Beyond T2 with three-electron density matrices: 1,4-azaborine (C₄H₆BN) with B–H1 at 2.3 Å, (8e, 8o)

The model geometry is planar C2v, with these bond lengths in Å: B–C1, B–C4 1.52; C1–C2, C3–C4 1.35; C2–N, C3–N 1.36; B–H1 1.17; C1–H2, C4–H6 1.08; C2–H3, C3–H5 1.08; N–H4 1.01. Angles: C4–B–C1 113°, C2–C1–B 120°, H2–C1–B 124°, H3–C2–C1 124°. From there B–H1 is set to 2.3 Å, the pieces moving rigidly. H is the Coulomb Hamiltonian of 8 electrons in the 8 natural orbitals of a ¹A₁ CASSCF/6-31G solution, with 17 inner orbitals (10 a₁, 7 b₂) kept full. This finite model is defined by its integrals in double precision, and its lower bounds say nothing about the continuum.

Orbitals (C2v labels; main atomic weights):
1 (b₁): π(C–N); N 2p 66%, C2/C3 2p 31%
2 (b₁): π(B–C, C–C); C1/C4 2p 57%, B 2p 21%
3 (a₂): π(C–C); C2/C3 2p 57%, C1/C4 2p 43%
4 (a₁): σ(B–H1); H1 1s 57%, B 2p 30%
5 (a₁): σ*(B–H1); H1 1s 43%, B 2p 37%
6 (a₂): π*(C–C); C1/C4 2p 57%, C2/C3 2p 43%
7 (b₁): π*(C–C, C–N); C2/C3 2p 58%, N 2p 21%
8 (b₁): π*(B–C); B 2p 66%, C1/C4 2p 29%

The determinant Φ with occupations |22220000⟩ lies at −233.8621 hartree. E is H's lowest singlet eigenvalue, in millihartree (mEh) from there, and −E will be called the correlation energy. How much of the gap that the two-electron conditions leave do the four three-electron conditions close, and which of them matter?

Energy bounds are rounded outwards (lower ones down, upper ones up). The gaps and percentages that follow come from the printed numbers, except the last sentence's shares, which are rounded to add up to 100%.

⟨H⟩ is linear in the one- and two-electron density matrices (the moments), so its minimum under conditions that every state obeys is a lower bound, here certified in interval arithmetic. The minimizing moments are called the optimum. With annihilators a, occupations n = a†a and their total N, ⟨B†B⟩ ≥ 0 for any linear combination B of monomials aa (D), a†a† (Q) or a†a (G). For aaa (T1) or a†aa (T2), the three-electron terms cancel in ⟨B†B + BB†⟩ ≥ 0. The moments are spin-invariant, and obey the sum rules ⟨X(N − 8)⟩ = ⟨XS_z⟩ = 0 for X = 1 or a†a.

Full CI (492 ¹A₁ functions) gives a state Ψ with the leading weights |22220000⟩ 0.832, |22202000⟩ 0.091, |21120110⟩ 0.014, |22020200⟩ 0.012, |20220200⟩ 0.0069, |12120110⟩ 0.0066. Ψ proves E ≤ −112.8982 and is numerically exact, so a lower bound's gap to that is its own slack. With two-electron moments alone:
conditions | E ≥ | gap | gap over −E | seconds
DQG | −124.18 | 11.2818 | 10% | 0.1
DQG+T1 | −116.48 | 3.5818 | 3.2% | 0.3
DQG+T1+T2 | −113.263 | 0.3648 | 0.32% | 1.8

T1 and T2 each ask only that a sum of two squares be positive. With three-electron moments as further unknowns, each square can be held positive alone: ⟨B†B⟩ ≥ 0 for B of type aaa (D3) and a†a†a† (Q3), which add up to T1, and a†aa (E3) and a†a†a (F3), which add up to T2. The sum rules, now also with X = a†a†aa, tie the 56 electron triples to the 28 pairs. The unknowns grow from 352 to 4,488, and the new conditions are matrices of these sizes, by spatial symmetry.
operators | a₁ | a₂ | b₁ | b₂
D3, Q3, spin 1/2 | 42 | 42 | 52 | 32
D3, Q3, spin 3/2 | 14 | 14 | 12 | 16
E3, F3, spin 1/2 | 128 | 128 | 160 | 96
E3, F3, spin 3/2 | 56 | 56 | 64 | 48

Each line below adds some of them to DQG+T1+T2. An eigenvalue is the least value of a condition's mean square over B with coefficients of norm 1, and the last column has those below −10⁻⁵ of the conditions left out, at the optimum found. That optimum is uncertified. Its three-electron moments do not enter ⟨H⟩ and need not be unique, so one violated inequality can sometimes be mended at no cost, even where the whole condition cannot.
added | E ≥ | gap over −E | share of the DQG+T1+T2 gap closed | seconds | eigenvalues
D3 and Q3 | −113.260 | 0.32% | 0.8% | 49 | E3 −0.0035, F3 −0.0034
E3 | −113.0417 | 0.13% | 61% | 52 | D3 −0.00002, Q3 −0.0011, F3 −0.0020
F3 | −113.0413 | 0.13% | 61% | 52 | D3 −0.0012, Q3 −0.00005, E3 −0.0019
E3 and F3 | −112.9340 | 0.032% | 90% | 61 | D3 −0.00002, Q3 −0.00002
all four | −112.9325 | 0.030% | 91% | 68 | –

With D3 and Q3, the optimum violates E3, for example on orbitals 2 [π(B–C, C–C)], 6 [π*(C–C)] and 7 [π*(C–C, C–N)]. Take B₁ = a†₇↓a₆↑a₂↑ and B₂ = a†₂↓a₇↑a₆↑.
rounded mean of | Ψ | optimum
B₁†B₁ = n₂↑n₆↑(1−n₇↓) = n₂↑n₆↑ − n₂↑n₆↑n₇↓ | 0.0149 | 0.0148
B₂†B₂ = (1−n₂↓)n₆↑n₇↑ | 0.0007 | 0.0005
B₁†B₂ = n₆↑a†₂↑a†₂↓a₇↓a₇↑ | −0.0027 | −0.0039
In the last column the cross term's size exceeds the Cauchy–Schwarz limit √(0.0148×0.0005) = 0.0027. For B = B₁ + 3B₂, ⟨B†B⟩ = 0.0148 + 9×0.0005 − 6×0.0039 = −0.0041, against 0.0050 in Ψ. T2 lets this pass, because the optimum's ⟨BB†⟩ is about 8.0, which makes up for it. Imposing this 2×2 block alone gains next to nothing.

With E3, the optimum violates F3, for example on orbitals 1 [π(C–N)], 2 [π(B–C, C–C)], 4 [σ(B–H1)], 5 [σ*(B–H1)] and 7 [π*(C–C, C–N)]. Take B₁ = a†₅↑a†₅↓a₁↓, B₂ = a†₄↑a†₄↓a₁↓ and B₃ = a†₁↑a†₂↑a₇↑.
rounded mean of | Ψ | optimum
B₁†B₁ = n₁↓(1−n₅↑)(1−n₅↓) = n₁↓ − n₁↓n₅↑ − n₁↓n₅↓ + n₁↓n₅↑n₅↓ | 0.8882 | 0.8880
B₂†B₂ = n₁↓(1−n₄↑)(1−n₄↓) | 0.0975 | 0.0975
B₃†B₃ = (1−n₁↑)(1−n₂↑)n₇↑ | 0.0003 | 0.0003
B₁†B₂ = n₁↓a†₄↑a†₄↓a₅↓a₅↑ | −0.2940 | −0.2940
B₁†B₃ = a†₁↓a₅↓a₅↑a†₁↑a†₂↑a₇↑ = −a†₁↑a†₁↓a†₂↑a₇↑a₅↓a₅↑ | −0.0002 | −0.0005
B₂†B₃ = a†₁↓a₄↓a₄↑a†₁↑a†₂↑a₇↑ = −a†₁↑a†₁↓a†₂↑a₇↑a₄↓a₄↑ | 0.0001 | −0.0007
For B = B₁ + 3B₂ + 3B₃, the last column gives ⟨B†B⟩ = 0.8880 + 9×0.0975 + 9×0.0003 − 6×0.2940 − 6×0.0005 − 18×0.0007 = −0.0114, against 0.0050 in Ψ. T2 lets this pass, because the optimum's ⟨BB†⟩ is about 8.6, which makes up for it. Imposing this 3×3 block alone gains next to nothing.

With F3, the optimum violates E3, for example on orbitals 4 [σ(B–H1)], 5 [σ*(B–H1)], 7 [π*(C–C, C–N)] and 8 [π*(B–C)]. Take B₁ = a†₈↓a₄↓a₄↑, B₂ = a†₈↓a₅↓a₅↑ and B₃ = n₇↑a₈↑.
rounded mean of | Ψ | optimum
B₁†B₁ = n₄↑n₄↓(1−n₈↓) = n₄↑n₄↓ − n₄↑n₄↓n₈↓ | 0.89104 | 0.89068
B₂†B₂ = n₅↑n₅↓(1−n₈↓) | 0.09776 | 0.09784
B₃†B₃ = n₇↑n₈↑ | 0.00034 | 0.00035
B₁†B₂ = (1−n₈↓)a†₄↑a†₄↓a₅↓a₅↑ | −0.29499 | −0.29492
B₁†B₃ = n₇↑a†₄↑a†₄↓a₈↓a₈↑ | −0.00018 | −0.00025
B₂†B₃ = n₇↑a†₅↑a†₅↓a₈↓a₈↑ | 0.00006 | 0.00067
For B = B₁ + 3B₂ − 3B₃, the last column gives ⟨B†B⟩ = 0.89068 + 9×0.09784 + 9×0.00035 − 6×0.29492 + 6×0.00025 − 18×0.00067 = −0.00569, against 0.00400 in Ψ. T2 lets this pass, because the optimum's ⟨BB†⟩ is about 0.33, which makes up for it. Imposing this 3×3 block alone gains next to nothing.

The optima can be compared with Ψ. In this selection, n with no arrow counts both spins, and S is an orbital's spin.
rounded mean of | Ψ | all four | DQG+T1+T2 | DQG
n₁ | 1.977 | 1.977 | 1.976 | 1.963
n₂ | 1.940 | 1.940 | 1.939 | 1.929
n₃ | 1.929 | 1.929 | 1.928 | 1.919
n₄ | 1.800 | 1.800 | 1.800 | 1.794
n₅ | 0.200 | 0.200 | 0.200 | 0.205
n₆ | 0.076 | 0.076 | 0.077 | 0.089
n₇ | 0.060 | 0.060 | 0.061 | 0.066
n₈ | 0.018 | 0.018 | 0.019 | 0.034
a†₅↑a†₅↓a₄↓a₄↑ | −0.297 | −0.297 | −0.297 | −0.297
a†₆↑a†₆↓a₃↓a₃↑ | −0.113 | −0.113 | −0.113 | −0.113
a†₆↑a†₆↓a₂↓a₂↑ | −0.087 | −0.087 | −0.087 | −0.097
S₂·S₃ | −0.011 | −0.011 | −0.011 | −0.006
S₆·S₇ | −0.011 | −0.011 | −0.011 | −0.004

So −112.9325 ≤ E ≤ −112.8982. The three-electron conditions divide the gap by about 0.3648/0.0343 = 11, for 38 times the run time. What is left is the sum of the certificate's squares in Ψ. In the one found, before rounding, E3 holds 48%, F3 holds 48% and the others 4%.